A Delsarte–Yudin test of the axes through a cyclic code of length 15 and dimension 8 over GF(2) as a ground state of exp(−r²) on ℝP¹⁴

N = 256 undirected axes in ℝ¹⁵ act as classical particles. Two at an angle θ have the distance r = sin θ. The energy E sums exp(−r²) over all 32640 pairs, and E₀ is its minimum. The candidate is the axes through the sequences of length 15 over GF(2) that obey the linear recurrence with characteristic polynomial z⁸ + z⁷ + z⁶ + z⁴ + 1, with each symbol replaced by ±1 and the whole vector normalized.

Bounds are rounded outwards (lower ones down, upper ones up). Unlike other decimals, differences from a bound (also as percentages) use its printed value.

Words that differ in w places have the inner product 1 − (2/15)w. The code is linear, and listing it gives each word's partners as 15 at w = 4, 100 at w = 6, 75 at w = 8, 60 at w = 10, 5 at w = 12. For axes these inner products are squared.

With t = cos²θ, a pair has f(t) = exp(t − 1). The zonal polynomials of ℝP¹⁴ are P₁ = (15t − 1)/14, P₂ = (323t² − 102t + 3)/224, P₃ = (3059t³ − 1995t² + 285t − 5)/1344, … Decimals are calculated from unrounded values, and then rounded.
t | partners n | f | P₁ | P₂ | P₃
1/225 | 75 | 0.3695181 | −1/15 | 577/50625 | −0.0028069
1/25 | 100 | 0.3828929 | −1/35 | −11/4375 | 277/109375
1/9 | 60 | 0.4111123 | 1/21 | −11/567 | 71/15309
49/225 | 15 | 0.4573885 | 17/105 | −6161/354375 | −0.0044311
9/25 | 5 | 0.5272924 | 11/35 | 159/4375 | −4451/328125
So E/N = ½ Σ n f = 50.08359. The candidate's structure factors S_k = 1 + Σ n P_k are S₁ = 0, S₂ = 1216/3375, S₃ = 1.1867, so it's a 1-design. Any configuration's S_k are sums of squares, and for h = Σ c_k P_k,
2E/N = 256c₀ − h(1) + Σ n (f − h) + Σ_(k≥1) c_k S_k.
A bound needs h ≤ f and c₁, c₂, … ≥ 0.

In an ideal 2-design, the 255 partners would have Σt = 241/15, Σt² = 171/85. Radau quadrature puts them at 0 and the root of 4097t − 513, that is at 0, 0.1252, with weights 126.69, 128.31. Let h touch f nearby. The divided differences of f at 0, 1/7, 1/7 are
order 0: 0.3678794, 0.4243728, 0.4243728
order 1: 0.3954538, 0.4243728
order 2: 0.2024331
Newton's products expand as
t = 1/15 + (14/15) P₁
t(t − 1/7) = 4/1785 + (46/285) P₁ + (224/323) P₂
So h = 0.3946967 + 0.4017637 P₁ + 0.140387 P₂. The slack f − h = t(t − 1/7)² f⁽³⁾(ξ)/6 is nonnegative, like every derivative of f. Hence E₀/N ≥ (256c₀ − h(1))/2 ≈ (256 × 0.3946967 − 0.9368474)/2, and
50.0527 ≤ E₀/N ≤ 50.0836.

These bounds differ by 0.0309, which is 12% of the 0.250 saved over random positions. Of the slack, 0.7% comes from t = 1/225, 4.6% from t = 1/25, 0.7% from t = 1/9, 2.1% from t = 49/225, 9.9% from t = 9/25 and 82.0% from S₂. The candidate is not a ground state: numerical descent reaches a verified E/N ≤ 50.0546, which is below the candidate's E/N by 0.0290, or 94% of the gap. So 50.0527 ≤ E₀/N ≤ 50.0546.

Lower degrees give 49.95 (degree 1, contacts at 0.063).